Raising a lower bound a few operators at a time: the π electrons of formamidine with its N1–C bond stretched to 2.30 Å

Formamidine (CH₄N₂, SMILES NC=N, with its heavy atoms numbered from the left), with its N1–C bond stretched from 1.36 to 2.30 Å. Bond lengths in Å: C–N3 1.26. We keep 4 electrons in 3 atom-centred combinations of RHF/6-31G* orbitals, and freeze the other 20. They are 1 = p(N1), 2 = p(C), 3 = p(N3).

Let a_p and b_p remove an up and a down electron from orbital p, and E_pq = a_p†a_q + b_p†b_q. Then H = Σ h_pq E_pq + ½ Σ (pq|rs) (E_pq E_rs − δ_qr E_ps) is defined by these rounded integrals, with h_pq = h_qp and (pq|rs) = (qp|rs) = (rs|pq). Any others are set to zero. That can drop small repulsion integrals, apart from their mean field, which we add to h. With that and the rounding, this H is only a model of the active space. Energies are in millihartree.
h11 = −1382, h22 = −1193, h33 = −1241, h12 = −19, h13 = 3, h23 = −157
(11|11) = 659, (11|22) = 218, (11|33) = 160, (22|22) = 621, (22|33) = 361, (33|33) = 723
(23|23) = 7
(11|12) = −2, (11|13) = 3, (11|23) = −3, (22|12) = −8, (22|23) = −6, (33|12) = −5, (33|13) = 2, (33|23) = −12

E₀ is the lowest energy of this finite-basis H for 4 electrons with total spin 0. ⟨H⟩ is linear in the moments γ_pq = ⟨E_pq⟩ and Γ(pq|rs) = ⟨E_pq E_rs⟩ − δ_qr γ_ps, the spin-free one- and two-electron reduced density matrices (RDMs). As H is real, we can take the state to be real, with γ_pq = γ_qp and Γ(pq|rs) = Γ(rs|pq) = Γ(qp|sr). Minimizing ⟨H⟩ over all values of the moments that meet a chosen set of necessary conditions is a semidefinite program, and gives a lower bound (the variational 2-RDM method, or bootstrap).

Our operators are the excitations E_pq, the triplet excitations M_pq = √6 b_p†a_q, the singlet pairs S_pq = b_q a_p + b_p a_q, the triplet pairs T_pq = √6 a_q a_p, the hole pairs S† and T†, and c_p = √2 a_p and c†. The square roots only clear fractions. Averaging a state over all directions of its spin leaves γ and Γ unchanged, so we always do so, for trial states too. Then γ and Γ determine the averages of our operators' products. Normal ordering gives
⟨E_pq†E_rs⟩ = δ_pr γ_qs + Γ(qp|rs)
⟨M_pq†M_rs⟩ = 3δ_pr γ_qs − Γ(qp|rs) − 2Γ(qs|rp)
⟨S_pq†S_rs⟩ = Γ(pr|qs) + Γ(ps|qr)
⟨T_pq†T_rs⟩ = Γ(pr|qs) − Γ(ps|qr)
For holes, add 2δ_pq w_rs + 2δ_rs w_pq − δ_ps w_rq − δ_rq w_ps to each Γ(pq|rs), where w = δ − γ.

The N-representability conditions that we impose are:
- Sum rules, two for the number of electrons and one for the total spin: R = Σ γ_pp − 4, R_pq = Σ_r Γ(pq|rr) − 3γ_pq and V_pq = Σ_r Γ(pr|rq) are zero.
- Box bounds: 0 ≤ γ_pp ≤ 2, 0 ≤ Γ(pp|qq) ≤ 4, and any other γ is within ±1 and Γ within ±2.
- ⟨A†A⟩ ≥ 0 for each single operator A above.
- The square O†O has ⟨O†O⟩ ≥ 0 for every real combination O of the operators in a chosen basis, so that their moment matrix ⟨A†B⟩ is positive semidefinite. It has a block for each type of operator, and the constant 1 counts as type E. Complete blocks give the P (S, T), Q (S†, T†) and G (E, M) conditions. With only two holes, Q alone would already be exact.

This H is small enough to diagonalize, so we do that first. To make a trial state, we take the main kets of the exact lowest state, and optimize and round their amplitudes. This trial state, which we don't normalize, gives an upper bound. In its kets, pq creates the singlet pair a_p†b_q† + a_q†b_p†, and pp creates a_p†b_p†.
ψ = 100|11 23⟩ + 83|11 33⟩ + 51|11 22⟩ + 9|12 33⟩ − 9|13 22⟩
Its energy is U ≈ −3649.842, and its correlation energy, counted from the determinant of its most occupied natural orbitals, is 31. The orbitals hold 1.99, 0.86 and 1.15 electrons. By the gap we mean U minus the lower bound, and by a gain or loss a rise or fall of the lower bound. We also solve with complete blocks beforehand, and use that bound and E₀ to judge our progress and decide when to stop.

We start with an empty basis. The bound is then −3901.0.

At each step we look for single operators or small groups that would rule out the current minimizer, and shortlist them, mainly by cheap estimates that use ψ. We try each candidate by solving again, and keep the one that raises the bound most per operator. Those that we show or work through are picked afterwards: the winner, and a sample that favours large gains and violations. Choices are made before rounding, and ties or very near ties are broken arbitrarily. Gains, losses and computed bounds follow from the rounded gaps, so a very small gain or loss shows as zero. Moments, matrix entries, weights and other diagnostics are each rounded from unrounded values, so they can disagree in the last digits, or show as zero when small. Numbers are computed in floating point unless they are called proved. Proved bounds are rounded outwards, and the windows between them come from the printed numbers, as do percentages. By the minimizer we mean the optimal moments, taken near their analytic centre if they aren't unique.

The dual solution is a certificate: it writes ⟨H⟩ as the bound plus nonnegative terms, such as weighted squares. A term's slack is its value in ψ, so the slacks add up to the gap and show where the bound, or ψ, falls short. In a tight certificate, an operator's square can therefore have a large weight only if the operator nearly annihilates ψ. A certificate's split into squares isn't unique, so squares that we quote in different places can come from different splits. In tables, O combines the new operators, and perhaps some already in the basis, so that its square has a negative average at the minimizer.

Step 1. The gap is 251.2. We try 22 candidates, and show 10.
The off-diagonal moments that lower the minimizer's energy most, relative to ψ, are Γ(23|33) = 2 (0.56 in ψ; coefficient −24 in ⟨H⟩, counting every term with this moment), γ12 = 1 (0.11 in ψ; coefficient −38 in ⟨H⟩) and Γ(12|22) = 2 (0.06 in ψ; coefficient −16 in ⟨H⟩).
add | O | ⟨O†O⟩ | in ψ | gain
1, E12 | E12 − 0.6 | −0.84 | 0.24 | 55.1
E12, E22 | E12 − 0.8 E22 | −2.6 | 0.59 | 23.8
E32, E33 | E33 − 0.8 E32 | −2.5 | 0.25 | 19.1
M11, M12 | M11 − M12 | −12 | <0.1 | 18.0
M11, M12, M22 | M12 − 0.8 M11 + 0.6 M22 | −16 | 0.6 | 24.0
M23, M32 | M23 − M32 | −12 | 3.6 | 14.0
S22, S23, S33 | S33 + 0.8 S22 − 0.6 S23 | −10 | 0.6 | 109.1
S22, S33 | S22 + S33 | −8.0 | 2.5 | 14.0
S23, S33 | S33 − 0.8 S23 | −5.1 | 0.01 | 23.7
c1†, c2† | c1† + 0.6 c2† | −0.84 | 0.29 | 58.6
We keep S22, S23 and S33. The operator S23 − 0.9 S33 takes an electron from the antibonding combination of p(C) and p(N3), φ2 − 0.9φ3 (where φ_p is orbital p), which holds only 0.09 electrons. So its square averages to only 0.095 in ψ, against 1.4 for S23 alone. The new certificate has S23 in the square of S33 + 0.91 S22 − 0.8 S23, with weight 40.

Step 2. The gap is 142.1. We try 22 candidates, and show 9.
(a) The minimizer has Γ(12|22) = 2 (0.06 in ψ; coefficient −16 in ⟨H⟩), Γ(11|22) = 1.77, Γ(12|21) = −0.88 and Γ(22|22) = 0.08. For O = S22 − 0.9 S12,
⟨O†O⟩ = 2Γ(22|22) + 0.81[Γ(11|22) + Γ(12|21)] − 3.6Γ(12|22) = 0.16 + 0.72 − 7.20 = −6.32, against 0.85 in ψ.
Adding S12 would constrain Γ(12|22) and Γ(12|23), whose box-bound terms have slack 23 + 7 = 30. It gains 22.0.
(b) The minimizer has Γ(12|33) = 2 (0.16 in ψ; coefficient −10 in ⟨H⟩), Γ(13|32) = −1 (−0.17 in ψ; coefficient 0 in ⟨H⟩), Γ(11|33) = 2.19, Γ(13|31) = −1.03, Γ(22|33) = 0.92 and Γ(23|32) = 0.80. For O = T23 − 0.6 T13,
⟨O†O⟩ = [Γ(22|33) − Γ(23|32)] + 0.36[Γ(11|33) − Γ(13|31)] − 1.2[Γ(12|33) − Γ(13|32)] = 0.12 + 1.16 − 3.60 = −2.32, against 0.86 in ψ.
Adding T13 and T23 would constrain Γ(12|33), whose box-bound term has slack 11. They gain 44.8.
(c) The minimizer has γ12 = 1 (0.11 in ψ; coefficient −38 in ⟨H⟩), γ11 = 1.96, γ22 = 0.92, Γ(11|11) = 1.92 and Γ(11|12) = −1. For O = E22 − 0.9 E21 − 0.4 E11,
⟨O†O⟩ = [γ22 + Γ(22|22)] + 0.81[γ11 + Γ(12|21)] + 0.16[γ11 + Γ(11|11)] − 1.8[γ12 + Γ(12|22)] − 0.8Γ(11|22) + 0.72Γ(11|12) = 1.00 + 0.87 + 0.62 − 5.40 − 1.42 − 0.72 = −5.05, against 1.0 in ψ.
Adding E11, E21 and E22 would constrain γ12 and Γ(12|22), whose box-bound terms have slack 44 + 23 = 67. They gain 25.1.
Gains from other candidates: the constant and E12 → 39.2; E12 and E22 → 21.4; E12 and E33 → 22.8; M11 and M12 → 17.4; M32 and M33 → 42.4; S11† and S12† → 18.0.
We keep T13 and T23. The new certificate has T13 in the square of T23 − 0.28 T13, with weight 40.

Step 3. The gap is 97.3. We try 22 candidates, and show 7.
Slack in each block or other part of the certificate, leaving out any that rounds to zero: box bounds 63, single operators 20, S 10, T 4.
Off the diagonal, the energy is lowered most by Γ(12|22) = 2 (0.06 in ψ; coefficient −16 in ⟨H⟩), Γ(11|13) = −2 (−0.09 in ψ; coefficient 6 in ⟨H⟩) and γ23 = 0.937 (0.904 in ψ; coefficient −314 in ⟨H⟩).
The minimizer has Γ(12|22) = 2 (0.06 in ψ; coefficient −16 in ⟨H⟩), Γ(11|22) = 1.77, Γ(12|21) = −0.89 and Γ(22|22) = 0.16. For O = S22 − 0.9 S12,
⟨O†O⟩ = 2Γ(22|22) + 0.81[Γ(11|22) + Γ(12|21)] − 3.6Γ(12|22) = 0.32 + 0.71 − 7.20 = −6.17, against 0.85 in ψ.
Adding S12 would constrain Γ(12|22) and Γ(12|23), whose box-bound terms have slack 12 + 7 = 19. It gains 14.4.
Other candidates:
add | O | ⟨O†O⟩ | in ψ | gain
E11, E12 | E12 + 0.4 E11 | −0.68 | 0.83 | 5.9
E11, E21, E22 | E21 − E22 + 0.6 E11 | −5.6 | 1.4 | 19.8
E12, E22 | E12 − 0.8 E22 | −2.4 | 0.59 | 13.4
M11, M12 | M11 − M12 | −13 | <0.1 | 14.5
M32, M33 | M32 − 0.5 M33 | −0.58 | 0.021 | 43.5
S11†, S12† | S11† + S12† | −9.2 | 0.01 | 15.4
We keep M32 and M33. To see why M32 and M33 go together, note that M32|11 22⟩ = M33|11 23⟩. These kets have amplitudes 51 and 100 in ψ, so they cancel in M32 − 0.51 M33. Its square averages to 0.021 in ψ, against 0.54 for M32 alone. The new certificate has M33 in the square of M32 − 0.5 M33, with weight 111.

Step 4. The gap is 53.8. We try 22 candidates.
Slack by part: box bounds 41, M 2, S 1, T 10.
Off the diagonal, the energy is lowered most by Γ(12|22) = 2 (0.06 in ψ; coefficient −16 in ⟨H⟩), γ23 = 0.95 (0.90 in ψ; coefficient −314 in ⟨H⟩), γ12 = 0.42 (0.11 in ψ; coefficient −38 in ⟨H⟩) and Γ(11|13) = −2 (−0.09 in ψ; coefficient 6 in ⟨H⟩).
As a check, we then solve for each operator not yet in block M, with these gains: M11 → 0.0; M12 → 2.2; M13 → 0.0; M21 → 0.0; M22 → 0.0; M23 → 1.6; M31 → 0.7.
And for each not yet in block S: S11 → 0.0; S12 → 15.2; S13 → 2.0.
And for each not yet in block T: T12 → 4.5.
The best of these is also the best of our candidates. We keep S12, which takes a singlet pair from p(N1) and p(C).

Step 5. The gap is 38.6. We try 22 candidates, and show 8.
Slack by part: box bounds 27.8, M 2.2, S 3.8, T 4.8.
Terms with most slack, taking at most one from each block: 6.0(2 − Γ(12|33)) has 11; 4.1(2 − Γ(12|23)) has 8; 5.9(1 + γ13) has 5.
(a) The minimizer has Γ(12|23) = 2 (0.15 in ψ; coefficient 0 in ⟨H⟩), Γ(13|22) = −1 (−0.12 in ψ; coefficient 0 in ⟨H⟩), Γ(11|22) = 1.80, Γ(12|21) = −0.72, Γ(22|33) = 0.90 and Γ(23|32) = 0.54. For O = T23 − 0.7 T12,
⟨O†O⟩ = [Γ(22|33) − Γ(23|32)] + 0.49[Γ(11|22) − Γ(12|21)] − 1.4[Γ(12|23) − Γ(13|22)] = 0.36 + 1.23 − 4.20 = −2.61, against 0.90 in ψ.
Adding T12 would constrain Γ(12|23), whose box-bound term has slack 7.5. It gains 7.7.
(b) The minimizer has Γ(12|33) = 2 (0.16 in ψ; coefficient −10 in ⟨H⟩), Γ(13|32) = 0.95 (−0.17 in ψ; coefficient 0 in ⟨H⟩), Γ(11|33) = 2.08 and Γ(13|31) = −1.04. For O = S13 − 0.9 S23,
⟨O†O⟩ = [Γ(11|33) + Γ(13|31)] + 0.81[Γ(22|33) + Γ(23|32)] − 1.8[Γ(12|33) + Γ(13|32)] = 1.04 + 1.17 − 5.31 = −3.10, against 2.3 in ψ.
Adding S13 would constrain Γ(12|33), whose box-bound term has slack 11.0. It gains 8.3.
Gains from other candidates: the constant and E13 → 6.6; E11 and E13 → 5.3; M11 and M31 → 14.3; M12 → 6.9; M13 → 1.5; S13† and S23† → 6.7.
We keep S13, which takes a singlet pair from p(N1) and p(N3). The operator S13 − 1.2 S12 takes an electron from the antibonding combination of p(N3) and p(C), φ3 − 1.2φ2, which holds only 0.09 electrons. So its square averages to only 0.25 in ψ, against 1.1 for S13 alone. The new certificate has S13 in the square of S13 − 0.92 S12 + 0.92 S33 − 0.79 S23, with weight 1.9, and its cross terms with S13 supply −3.0 of the coefficient −10 of Γ(12|33) in ⟨H⟩.

Step 6. The gap is 30.3. We try 22 candidates, and show 9.
(a) The minimizer has Γ(11|13) = −2 (−0.09 in ψ; coefficient 6 in ⟨H⟩), γ11 = 1.85, Γ(11|11) = 1.70, Γ(11|33) = 2.04 and Γ(13|31) = −1.02. For O = M11 − 0.8 M31,
⟨O†O⟩ = [3γ11 − 3Γ(11|11)] + 0.64[3γ11 − 2Γ(11|33) − Γ(13|31)] + 4.8Γ(11|13) = 0.45 + 1.59 − 9.60 = −7.56, against 1.2 in ψ.
Adding M11 and M31 would constrain Γ(11|13) and γ13, whose box-bound terms have slack 17.0 + 1.5 = 18.5. They gain 16.8, and separately they gain 0.3 and 5.9.
(b) The minimizer has γ13 = −1 (−0.09 in ψ; coefficient 6 in ⟨H⟩), Γ(13|33) = 0.22 (−0.06 in ψ; coefficient 4 in ⟨H⟩), γ33 = 1.17 and Γ(33|33) = 0.51. For O = M33 + 0.9 M31,
⟨O†O⟩ = [3γ33 − 3Γ(33|33)] + 0.81[3γ11 − 2Γ(11|33) − Γ(13|31)] + 1.8[3γ13 − 3Γ(13|33)] = 1.98 + 2.02 − 6.59 = −2.59, against 3.9 in ψ.
Adding M31 would constrain γ13, whose box-bound term has slack 1.5. It gains 5.9.
(c) The minimizer has γ13 = −1 (−0.09 in ψ; coefficient 6 in ⟨H⟩) and Γ(12|23) = 1.78 (0.15 in ψ; coefficient 0 in ⟨H⟩). For A = M31, B = M33 and C = M22,
⟨A†A⟩ = 3γ11 − 2Γ(11|33) − Γ(13|31) = 2.49
⟨A†B⟩ = 3γ13 − 3Γ(13|33) = −3.67, ⟨B†B⟩ = 3γ33 − 3Γ(33|33) = 1.98
⟨A†C⟩ = −2Γ(12|23) − Γ(13|22) = −2.33, ⟨B†C⟩ = −Γ(22|33) − 2Γ(23|32) = −1.98, ⟨C†C⟩ = 3γ22 − 3Γ(22|22) = 2.42
So O = A + B + 0.8C has ⟨O†O⟩ = −8.2, against 2.2 in ψ.
Adding M22 and M31 would constrain γ13, whose box-bound term has slack 1.5. They gain 16.8, and separately they gain 0.3 and 5.9.
Gains from other candidates: M23 → 0.8; S11 → 11.6; S11† and S13† → 9.8; S13† and S33† → 15.5; T12 → 5.5; c1† and c3† → 4.2.
We keep S11, which takes a singlet pair from p(N1).

If a square averages to −v at the minimizer, forcing it up to zero should raise the bound by about kv²/2, where k is its stiffness. A new operator often gains more than that, since it allows other squares too. One extra solve gives the stiffness of every square: 1/k = gᵀ(∇²Φ)⁻¹g, where g is the gradient of that average with respect to the independent moments, and Φ = −μ Σ log det is the interior-point solver's barrier, summed over the blocks and scalar inequalities, at the central path's point with μ = gap/200. These estimates can be a poor guide, so we leave them out at steps where box bounds account for much of the gap, and out of a step's table, or its set of worked examples, if that has an estimate far above the gap.

Step 7. The gap is 18.66. We try 22 candidates, and show 10.
Slack by part: M 2.2, S 11.2, T 5.3.
Terms with most slack: the square of S33 − 0.91 S13 − 0.77 S23 + 0.45 S22 + … with weight 5.8 has 8.2; the square of T23 − 0.35 T13 with weight 25 has 5.3; the square of M32 − 0.51 M33 with weight 105 has 2.1.
Off the diagonal, the energy is lowered most by Γ(12|33) = 1.22 (0.16 in ψ; coefficient −10 in ⟨H⟩), γ12 = 0.37 (0.11 in ψ; coefficient −38 in ⟨H⟩) and γ23 = 0.930 (0.904 in ψ; coefficient −314 in ⟨H⟩).
The minimizer has Γ(11|13) = −1.02 (−0.09 in ψ; coefficient 6 in ⟨H⟩). For A = M13 and B = M11,
⟨A†A⟩ = 3γ33 − 2Γ(11|33) − Γ(13|31) = 0
⟨A†B⟩ = 3γ13 − 3Γ(11|13) = 2.99, ⟨B†B⟩ = 3γ11 − 3Γ(11|11) = 0.38
So O = A − 0.9B has ⟨O†O⟩ = −5.1, against 0.04 in ψ.
Adding M11 and M13 would give the enlarged matrix the lowest eigenvalue −3.1, whose eigenvector's square has stiffness 7.0, which suggests a gain of 34, except that a gain can't exceed the gap. They gain 7.45, and separately they gain 1.73 and 4.16.
Other candidates:
add | O | ⟨O†O⟩ | in ψ | gain
E12, E33 | E12 − 0.6 E33 | −0.75 | 0.41 | 5.81
M11 | M32 − 0.7 M11 − 0.6 M33 | −0.38 | 0.018 | 1.73
M11, M12 | M11 − M12 | −4.2 | 0.05 | 8.13
M11, M13, M23 | M13 − 0.8 M11 + 0.5 M23 | −6.9 | 0.22 | 15.21
M13, M23 | M13 + 0.8 M23 | −3.2 | 0.67 | 10.10
S11†, S12† | S11† + S12† | −3.3 | 0.01 | 7.15
S11†, S13† | S11† + 0.9 S13† | −3.4 | 0.01 | 8.32
S13†, S33† | S33† − 0.9 S13† | −1.7 | 0.25 | 3.84
T12 | T23 − 0.9 T13 + 0.8 T12 | −1.4 | 0.37 | 3.10
We keep M11, M13 and M23. The operator M23 + 1.2 M33 puts an electron into the bonding combination of p(C) and p(N3), φ2 + 1.2φ3, which already holds 1.92 electrons. So its square averages to only 0.28 in ψ, against 1.4 for M23 alone. The new certificate has M23 in the square of M23 + 0.86 M33 + 0.58 M11 − 0.08 M32 + …, with weight 60.

Step 8. The gap is 3.45. We try 22 candidates, and show 8.
(a) The minimizer has γ33 = 1.156 (1.149 in ψ) and Γ(33|33) = 0.464 (0.473 in ψ). For A = S33† and B = S23†,
⟨A†A⟩ = 4 − 4γ33 + 2Γ(33|33) = 0.305
⟨A†B⟩ = −2γ23 + 2Γ(23|33) = −0.682, ⟨B†B⟩ = 2 − γ22 − γ33 + Γ(22|33) + Γ(23|32) = 1.35
So O = A + 0.5B has ⟨O†O⟩ = −0.040, against 0.0001 in ψ.
Adding S23† and S33† would give eigenvalue −0.032 and stiffness 3600, so we expect 1.8. They gain 2.44.
(b) The minimizer has Γ(11|13) = −0.23 (−0.09 in ψ; coefficient 6 in ⟨H⟩). For A = M11, B = M13 and C = M21,
⟨A†A⟩ = 3γ11 − 3Γ(11|11) = 0.08
⟨A†B⟩ = 3γ13 − 3Γ(11|13) = 0.02, ⟨B†B⟩ = 3γ33 − 2Γ(11|33) − Γ(13|31) = 0.03
⟨A†C⟩ = −3Γ(11|12) = −0.67, ⟨B†C⟩ = −3Γ(12|13) = 0.19, ⟨C†C⟩ = 3γ11 − 2Γ(11|22) − Γ(12|21) = 3.36
So O = A − 0.6B + 0.2C has ⟨O†O⟩ = −0.11, against 0.042 in ψ.
Adding M21 would give eigenvalue −0.11 and stiffness 6.0, so we expect 0.04. It gains 3.20.
(c) The minimizer has Γ(11|13) = −0.232 (−0.09 in ψ; coefficient 6 in ⟨H⟩), γ11 = 1.972, γ13 = −0.226, γ33 = 1.16, Γ(11|11) = 1.944, Γ(11|33) = 2.27, Γ(13|13) = 0.10 and Γ(13|31) = −1.11. For O = M11 − 0.6 M13 − 0.3 M31,
⟨O†O⟩ = [3γ11 − 3Γ(11|11)] + 0.36[3γ33 − 2Γ(11|33) − Γ(13|31)] + 0.09[3γ11 − 2Γ(11|33) − Γ(13|31)] − 1.2[3γ13 − 3Γ(11|13)] + 1.8Γ(11|13) − 1.08Γ(13|13) = 0.08 + 0.02 + 0.22 − 0.02 − 0.42 − 0.11 = −0.23, against 0.10 in ψ.
Adding M31 would give eigenvalue −0.25 and stiffness 3.9, so we expect 0.12. It gains 3.33.
Gains from other candidates: M12 → 3.13; S11† and S12† → 2.57; S22† and S23† → 1.31; S22† and S33† → 2.60; T12 → 0.94.
We keep M31, which moves an electron from p(N1) to p(N3) and flips its spin. The new certificate has M31 in the square of M32 − 0.33 M33 + 0.22 M23 − 0.08 M31 + …, with weight 86.

With 14 operators added, the bound is −3649.959 and the gap is 0.117. We stop here, because little is left to gain in this way.

To judge what completing one block would gain, we can add up kv²/2 over the negative eigenvectors that it would have at the last minimizer:
block | lowest eigenvalue | Σ kv²/2 | gain
E | −0.0070 | 0.035 | 0.091
M | −0.019 | 0.026 | 0.091
S† | −0.026 | 0.010 | 0.099
T | −0.000011 | <0.001 | 0.000
T† | 0 | 0 | 0.000
Completing every block, which gives all of P, Q and G, would leave a gap of 0.018. Adding the T1 and T2 conditions as well, ⟨O†O + OO†⟩ ≥ 0 for every cubic O, would leave 0.018.

To see which of the first 7 choices still matter, we take each out of the final basis in turn:
operators | gain when added | loss if removed now
S22, S23, S33 | 109.1 | 7.73
T13, T23 | 44.8 | 0.332
M32, M33 | 43.5 | 36.2
S12 | 15.2 | 23.31
S13 | 8.3 | 0.000
S11 | 11.6 | 0.000
M11, M13, M23 | 15.21 | 17.07

Every eigenstate is also stationary, with ⟨[H, E_pq]⟩ = 0, which is linear in the same moments. For example, [E_pq, E_rs] = δ_qr E_ps − δ_ps E_rq gives
⟨[H, E23]⟩ = −3γ12 − 19γ13 + 157γ22 + 48γ23 − 157γ33 − 3Γ(11|12) − 2Γ(11|13) + 3Γ(11|22) + 58Γ(11|23) − 3Γ(11|33) − 3Γ(12|23) − 3Γ(12|32) − 2Γ(12|33) − 8Γ(13|22) − 2Γ(13|23) − 2Γ(13|32) − 5Γ(13|33) + 6Γ(22|22) + 246Γ(22|23) + 6Γ(22|33) + 6Γ(23|23) + 6Γ(23|32) − 348Γ(23|33) − 12Γ(33|33).
This is what the most violated of these conditions would have gained at step 1, where the gap was 251.2 and our choice gained 109.1:
condition | value at the minimizer | gain
⟨[H, E12]⟩ = 0 | −1956 | 24.1
⟨[H, E13]⟩ = 0 | −592 | 1.1
⟨[H, E23]⟩ = 0 | −567 | 11.3
Imposing them for all p and q gains 36.8 at that step, 0.034 with the final basis, and 0.000 with complete blocks.

A cheaper search takes the candidate with the highest score per operator at each step, without trying the others. Let −v be the lowest eigenvalue that the candidate's block would have at the minimizer, and s the average in ψ of that eigenvector's square. To offset the factors √6, we divide the violations in blocks M, T and T† by 3 before comparing them. From the same start, each score picks up to 13 operators, and stops sooner if it finds no candidate that fits. These are its picks, and the gap after each:
By the violation v: S22 and S33 → 237.2; S12 → 213.3; S23 → 120.1; S11 and S13 → 77.5; S11†, S23† and S33† → 49.7; S13† → 15.82; S12† and S22† → 0.018.
By the relative violation v/(v + s): M12 and M13 → 245.2; M11 → 225.2; M22 → 215.2; M23 → 133.0; M32 → 0.931; M31 → 0.052; M21 → 0.026; S23† and S33† → 0.022; S11† → 0.018.
By their product v²/(v + s): S11† and S12† → 233.2; S13† → 225.2; S22† and S23† → 133.0; S33† → 0.018.
The search above left 3.45 after 13 operators.

For a proof in whole numbers, we take the conditions that we chose, and leave out operators or split blocks wherever that loses little. We then search for whole numbers near their sum-of-squares certificate for 100⟨H⟩, by lattice reduction and simulated annealing, having found nothing good enough for 10⟨H⟩, 20⟨H⟩ or 40⟨H⟩. Each Gram matrix Z below is given by its lower triangle. It is positive semidefinite, since in Gaussian elimination every pivot is positive, and so Σ Z_AB ⟨A†B⟩ ≥ 0.

M32: 9785
M13: 265 8888
M33: −5633 −315 7731
M23: −738 814 5833 6692
M11: −1170 −148 1497 1070 358
M31: −714 0 248 −141 48 59
Pivots: 9785, 8881, 4485, 0.22, 65, 0.15

S22: 1503
S33: −932 578
S12: −300 186 60
Pivots: 1503, 0.07, 0.11

T23: 2192
T13: −219 22
Pivots: 2192, 0.12

Single squares, with |O|² = O†O: 20194|S11†|²
Sum rules: −71051 R − 4128 R11 − 162 R12 + 25868 R22 − 800 R23 + 40994 R33 − 2236 V11 − 238 V12 + 2176 V22 − 400 V23 + 17193 V33
Subtract the averages of all these from 100⟨H⟩. For example, these coefficients of 100⟨H⟩ split as follows:
γ12: −3800 = −4284 (M) + 486 (sum rules) − 2 (remainder)
γ13: 600 = 600 (M)
γ23: −31400 = −33798 (M) + 2400 (sum rules) − 2 (remainder)
Γ(11|23): −600 = 200 (M) − 800 (sum rules)
Γ(12|22): −1600 = −1200 (S) − 400 (sum rules)
Γ(12|33): −1000 = −400 (M) − 438 (T) − 162 (sum rules)
Γ(22|23): −1200 = −1200 (sum rules)
Γ(23|23): 700 = 4428 (M) − 3728 (S)
Γ(23|32): 700 = −16477 (M) − 2192 (T) + 19369 (sum rules)
Γ(23|33): −2400 = −1200 (M) − 1200 (sum rules)
The remainder is −364980 − 8γ11 − 2γ12 − 2γ23 − 2Γ(13|33), which by the box bounds is at least −365004.
So E₀ ≥ −365004/100. The computed bound was −3649.959, so this shorter proof gives up 0.081.

With the trial state, we have proved −3650.040 ≤ E₀ ≤ −3649.841, a window of 0.199, or 0.64% of ψ's correlation energy. Our earlier diagonalization gave E₀ ≈ −3649.860, so the lower bound is off by 0.180 and the upper by 0.019.